A local average in the three-level solid-on-solid model on the Lieb lattice

The infinite Lieb lattice has sites A, B and C in each cell (x,y). The bonds are A–B, A–B(−1,0), A–C, A–C(0,−1) and their translates, where a bare letter means cell 0. Each site has a height h = 0 to 2, with steps gᵢⱼ = |hᵢ − hⱼ|, and eᵢ is 1 at either wall (h = 0 or 2) and 0 between them. The Boltzmann weight has a factor (3/5)^gᵢⱼ for each bond and (1/2)^eᵢ for each site. Bound ⟨eᵢ⟩ on site B, averaged over the lattice's symmetries, in any periodic Gibbs state.

Bounds are rounded outwards (lower ones down, upper ones up), and the gaps between them come from the printed numbers.

Averaging over lattice symmetries and reflecting the heights keeps a state Gibbs. In a Gibbs state any finite set of free sites has Boltzmann probabilities given its boundary (the Dobrushin–Lanford–Ruelle equations), but the boundary's distribution is unknown. So any quantity's average lies between its least and greatest conditional mean, and terms that average to zero by symmetry may be added to it first. The tables give these conditional means, with one boundary state for each distinct row of means, and in each ⟨X⟩ is the wanted average.

Let site 0 = B be free, with the boundary 1 = A, 2 = A(1,0). Take X = e₀.
boundary | odds 0:1:2 | X
00 | 625:450:81 | 353/578
01 | 25:50:9 | 17/42
02 | 1:2:1 | 1/2
11 | 9:50:9 | 9/34
X is least at 11, so ⟨X⟩ ≥ 9/34. X is greatest at 00, so ⟨X⟩ ≤ 353/578.

Let sites 0 = B(−1,0) and 1 = A be free, with the boundary 2 = A(−1,0), 3 = B, 4 = C, 5 = C(0,−1). Take X = e₀, Y = e₁, V = e₂ and W = (e₃ + e₄ + e₅)/3. By symmetry ⟨Y⟩ = ⟨V⟩ and ⟨X⟩ = ⟨W⟩.
boundary | X | Y | V | W | X + (11/72)(Y − V) + (1/13)(X − W) | X + (4/17)(Y − V) + (5/24)(X − W)
0000 | 0.5437 | 0.6876 | 1 | 1 | 0.461 | 0.375
0001 | 0.4943 | 0.4570 | 1 | 2/3 | 0.398 | 0.331
0002 | 185/374 | 185/374 | 1 | 1 | 0.379 | 0.270
0011 | 321/710 | 37/142 | 1 | 1/3 | 0.348 | 0.303
0012 | 21/46 | 257/782 | 1 | 2/3 | 0.338 | 0.255
0022 | 457/982 | 457/982 | 1 | 1 | 0.343 | 0.228
0111 | 0.4284 | 0.1498 | 1 | 0 | 0.331 | 0.318
0112 | 0.4358 | 0.2386 | 1 | 1/3 | 0.327 | 0.278
0122 | 0.450 | 0.410 | 1 | 2/3 | 0.343 | 0.266
0222 | 0.469 | 0.637 | 1 | 1 | 0.373 | 0.273
1000 | 0.3547 | 0.6423 | 0 | 1 | 0.403 | 0.371
1001 | 0.3223 | 0.4110 | 0 | 2/3 | 0.359 | 0.347
1002 | 257/782 | 21/46 | 0 | 1 | 0.347 | 0.296
1011 | 0.297 | 189/814 | 0 | 1/3 | 0.330 | 0.344
1012 | 189/614 | 189/614 | 0 | 2/3 | 0.327 | 0.305
1111 | 0.284034 | 0.138001 | 0 | 0 | 0.32697 | 0.3757
X + (11/72)(Y − V) + (1/13)(X − W) is least at 1111, so ⟨X⟩ ≥ 0.3269. X + (4/17)(Y − V) + (5/24)(X − W) is greatest at 1111, so ⟨X⟩ ≤ 0.3757.

Let sites 0 = B(−1,0), 1 = A and 2 = B be free, with the boundary 3 = A(−1,0), 4 = C, 5 = C(0,−1), 6 = A(1,0). Take X = (e₀ + e₂)/2, Y = e₁, V = (e₃ + e₆)/2 and W = (e₄ + e₅)/2. By symmetry ⟨Y⟩ = ⟨V⟩ and ⟨X⟩ = ⟨W⟩.
boundary | X | Y | V | W | X + (5/32)(Y − V) + (2/35)(X − W) | X + (8/35)(Y − V) + (4/35)(X − W)
0000 | 0.5151 | 0.5577 | 1 | 1 | 0.418 | 0.3586
0001 | 0.4203 | 0.5097 | 1/2 | 1 | 0.389 | 0.356
0002 | 0.481 | 0.507 | 1 | 1 | 0.374 | 0.309
0010 | 0.468 | 0.339 | 1 | 1/2 | 0.363 | 0.313
0011 | 0.3835 | 37/122 | 1/2 | 1/2 | 0.346 | 0.325
0012 | 0.451 | 0.308 | 1 | 1/2 | 0.340 | 0.287
0020 | 0.4710 | 0.4033 | 1 | 1 | 0.348 | 0.274
0021 | 0.391 | 257/682 | 1/2 | 1 | 0.337 | 0.293
0022 | 339/730 | 289/730 | 1 | 1 | 0.339 | 0.265
0110 | 0.437 | 0.196 | 1 | 0 | 0.336 | 0.303
0111 | 0.3613 | 0.1788 | 1/2 | 0 | 0.332 | 0.329
0112 | 0.4335 | 0.1909 | 1 | 0 | 0.332 | 0.298
0120 | 0.4442 | 0.2891 | 1 | 1/2 | 0.3299 | 0.275
0121 | 0.3725 | 0.2791 | 1/2 | 1/2 | 0.331 | 0.307
0220 | 0.458 | 0.462 | 1 | 1 | 0.343 | 0.273
0221 | 0.393 | 0.462 | 1/2 | 1 | 0.352 | 0.315
1001 | 0.32954 | 0.46290 | 0 | 1 | 0.364 | 0.35872
1011 | 0.3028 | 0.2720 | 0 | 1/2 | 0.334 | 0.342
1021 | 0.3144 | 0.3546 | 0 | 1 | 0.331 | 0.317
1111 | 0.2878 | 0.1651 | 0 | 0 | 0.330 | 0.358
X + (5/32)(Y − V) + (2/35)(X − W) is least at 0120, so ⟨X⟩ ≥ 0.3299. X + (8/35)(Y − V) + (4/35)(X − W) is greatest at 1001, so ⟨X⟩ ≤ 0.3588.

Using every such identity gives a linear program for the boundary states' probabilities. Each row below adds one set of free sites, which replaces any that it contains. Gaps are relative to |⟨eᵢ⟩ − 2/3|, the distance from random states, which is 0.331 at the last row's midpoint.
region added | unknowns | ⟨eᵢ⟩ ≥ | ⟨eᵢ⟩ ≤ | gap | time
each single site | 17 | 0.316 | 0.380 | 19% | 0.02 s
B(−1,0), A | 28 | 0.331 | 0.346 | 4.5% | 0.02 s
B(−1,0), A, B | 20 | 0.332 | 0.344 | 3.6% | 0.02 s
C(0,−1), B(−1,0), A | 45 | 0.3340 | 0.3395 | 1.7% | 0.03 s
C(0,−1), B(−1,0), A, B | 28 | 0.3346 | 0.3395 | 1.5% | 0.03 s
C(0,−1), B(−1,0), A, B, C | 13 | 0.3349 | 0.3395 | 1.4% | 0.02 s
C(0,−1), B(−1,0), A, B, C, A(0,1) | 205 | 0.33548 | 0.33630 | 0.25% | 3 s

In row 6, the range is [0.2971, 0.4623] from one region and its own symmetries alone, [0.3349, 0.3395] with identities between single sites and the same with those between pairs. The largest shifts, in total variation, that each neighbour alone can cause in a site's distribution sum to as much as 4×84/289 ≈ 1.16, so Dobrushin's criterion does not apply. With the weight (3/5)^(gᵢⱼ) changed to w^(gᵢⱼ), row 6 gives [0.0693, 0.0988] at w = 1/4, [0.1802, 0.2001] at w = 2/5, [0.4163, 0.4170] at w = 3/4 and [0.4498, 0.4500] at w = 5/6.